Ising model on the breathing square lattice, with J₁, J₂, J₃ and J₄

The infinite breathing square lattice has sites (0,0), (3,0), (0,3), (3,3), repeated with periods (7,0) and (0,7), with metric R² = x² + y². Each site has a spin σ = ±1, and H = Σ J σᵢσⱼ, counting each pair once, with couplings labelled by symmetry class.

class | R² | example | pairs per site
1 | 9 | (0,0) to (3,0) | 1
2 | 16 | (−4,0) to (0,0) | 1
3 | 18 | (0,0) to (3,3) | 1/2
4 | 25 | (−4,0) to (0,3) | 1

Bound the ground-state energy per site, E₀, for (J₁, J₂, J₃, J₄) = (20, −15, 16, −9), (6, −2, 6, −3), (−8, −6, 3, 4) and (10, 4, 9, 2).

With spatial averages C = ⟨σᵢσⱼ⟩, the energy per site is E = J₁C₁ + J₂C₂ + (1/2)J₃C₃ + J₄C₄. An inequality that holds in every state of a small cluster can be averaged over all the cluster's symmetry images. That makes it a linear constraint on these moments in any configuration, periodic or not. Below, a, b, c, … are the values on a cluster's sites, in order, and brackets give the classes of their pairs. Each step adds a constraint that the last optimum violates, and minimizes E again. The steps were picked from a wider search, with the final certificate known.

For (20, −15, 16, −9), E = 20C₁ − 15C₂ + 8C₃ − 9C₄. Term by term, E ≥ −52 at the moments (C₁, C₂, C₃, C₄) = (−1, 1, −1, 1).
On the right triangle a (−4,0), b (0,0), c (0,3) [bc in class 1; ab in 2; ac in 4], ⟨(b+c−a)²⟩ = 3 + 2C₁ − 2C₂ − 2C₄ ≥ 1, as the sum is odd, so L₁ = 1 + C₁ − C₂ − C₄ ≥ 0. It was −2 at the last optimum; now linear programming gives E ≥ −34 at (−1, 1, −1, −1).
On the right triangle a (0,0), b (3,0), c (0,3) [ab, ac in 1; bc in 3], (a+b+c)² ≥ 1 gives L₂ = 1 + 2C₁ + C₃ ≥ 0. It was −2; now E ≥ −23 at (0, 1, −1, 0).
The certificate is E + 23 = 9L₁ + (11/2)L₂ + 6(1 − C₂) + (5/2)(1 + C₃), in which no term is negative. From above, a search of periodic cells suggests σ = −1 only where y ≡ 0 mod 2 (8-site cell). Per cell 4 of 8, 0 of 8, 4 of 4 and 4 of 8 pairs are antiparallel, which matches the optimum, so E₀ = −23.
Relative to the ordering energy (a uniformly random configuration’s energy minus this one’s), 23, the gap went 126%, 48%, 0, and dropping one constraint reopens it to 57% (L₁) or 48% (L₂). For general couplings the multipliers are −J₄ on L₁, (J₁ + J₄)/2 on L₂, J₄ − J₂ on (1 − C₂) and (J₃ − J₁ − J₄)/2 on (1 + C₃). Varying J₄ alone, the proof holds for −15 ≤ J₄ ≤ −4. Below −15 the structure is beaten by σ = −1 only where 3x + y ≡ 0, 5, 9, 10 mod 14 (8-site cell), with moments (0, 0, −1, 1). Above −4 it is beaten by σ = −1 only where x + y ≡ 0 mod 2 (8-site cell), with moments (−1, 1, 1, −1).

For (6, −2, 6, −3), E = 6C₁ − 2C₂ + 3C₃ − 3C₄. With L₁ and L₂, E ≥ −6 at (0, 0, −1, 1).
The certificate is E + 6 = 2L₁ + 2L₂ + (1 + C₃) + (1 − C₄). Take σ = −1 only where 3x + y ≡ 0, 5, 9, 10 mod 14 (8-site cell). Per cell 4 of 8, 4 of 8, 4 of 4 and 0 of 8 pairs are antiparallel, which matches the optimum, so E₀ = −6.
Relative to the ordering energy, 6, dropping one constraint reopens the gap to 33% (L₁) or 67% (L₂). As C₂ = −L₁ + (1/2)L₂ − (1/2)(1 + C₃) + (1 − C₄), any configuration within ε of E₀ has −(1/2)ε ≤ C₂ ≤ ε.

For (−8, −6, 3, 4), E = −8C₁ − 6C₂ + (3/2)C₃ + 4C₄. With L₁ and L₂, E ≥ −39/2 at (1, 1, −1, −1).
On the sites of L₁, (a−b+c)² ≥ 1 gives L₃ = 1 − C₁ − C₂ + C₄ ≥ 0. It was −2; now E ≥ −23/2 at (1, 1, −1, 1).
On the sites of L₂, (b+c−a)² ≥ 1 gives L₄ = 1 − 2C₁ + C₃ ≥ 0. It was −2; now E ≥ −17/2 at (1, 1, 1, 1).
The certificate is E + 17/2 = 4L₃ + (3/2)L₄ + (1 − C₁) + 2(1 − C₂). Take σ = +1 everywhere. Per cell 0 of 4, 0 of 4, 0 of 2 and 0 of 4 pairs are antiparallel, which matches the optimum, so E₀ = −17/2.
Relative to the ordering energy, 17/2, the gap went 129%, 35%, 0, and dropping one constraint reopens it to 94% (L₃) or 35% (L₄). For general couplings the multipliers are J₄ on L₃, J₃/2 on L₄, −J₁ − J₃ − J₄ on (1 − C₁) and −J₂ − J₄ on (1 − C₂). Varying J₂ alone, the proof holds for J₂ ≤ −4. Above −4 the structure is beaten by σ = −1 only where x + y ≡ 0, 3, 6 mod 14 (8-site cell), with moments (1, −1, 1, −1).

For (10, 4, 9, 2), E = 10C₁ + 4C₂ + (9/2)C₃ + 2C₄. With L₁ to L₄, E ≥ −23/2 at (−1, −1, 1, −1).
On the sites of L₁, (a+b+c)² ≥ 1 gives L₅ = 1 + C₁ + C₂ + C₄ ≥ 0. It was −2; now E ≥ −17/2 at (0, −1, −1, 0).
The certificate is E + 17/2 = 4L₂ + 2L₅ + 2(1 + C₂) + (1/2)(1 + C₃). Take σ = −1 only where 2x + y ≡ 0, 2, 3, 13 mod 14 (8-site cell). Per cell 4 of 8, 8 of 8, 4 of 4 and 4 of 8 pairs are antiparallel, which matches the optimum, so E₀ = −17/2.
Relative to the ordering energy, 17/2, the gap went 35%, 0, and dropping one constraint reopens it to 94% (L₂) or 35% (L₅). The simpler choice of σ = −1 only where x + y ≡ 3 mod 7 (4-site cell) has moments (−1, −1, 1, 1), so the certificate's nonzero term is 1 + C₃ = 2, and it lies (1/2)·2 = 1 above the lower bound.

The searches whose results were kept took 0.4 s.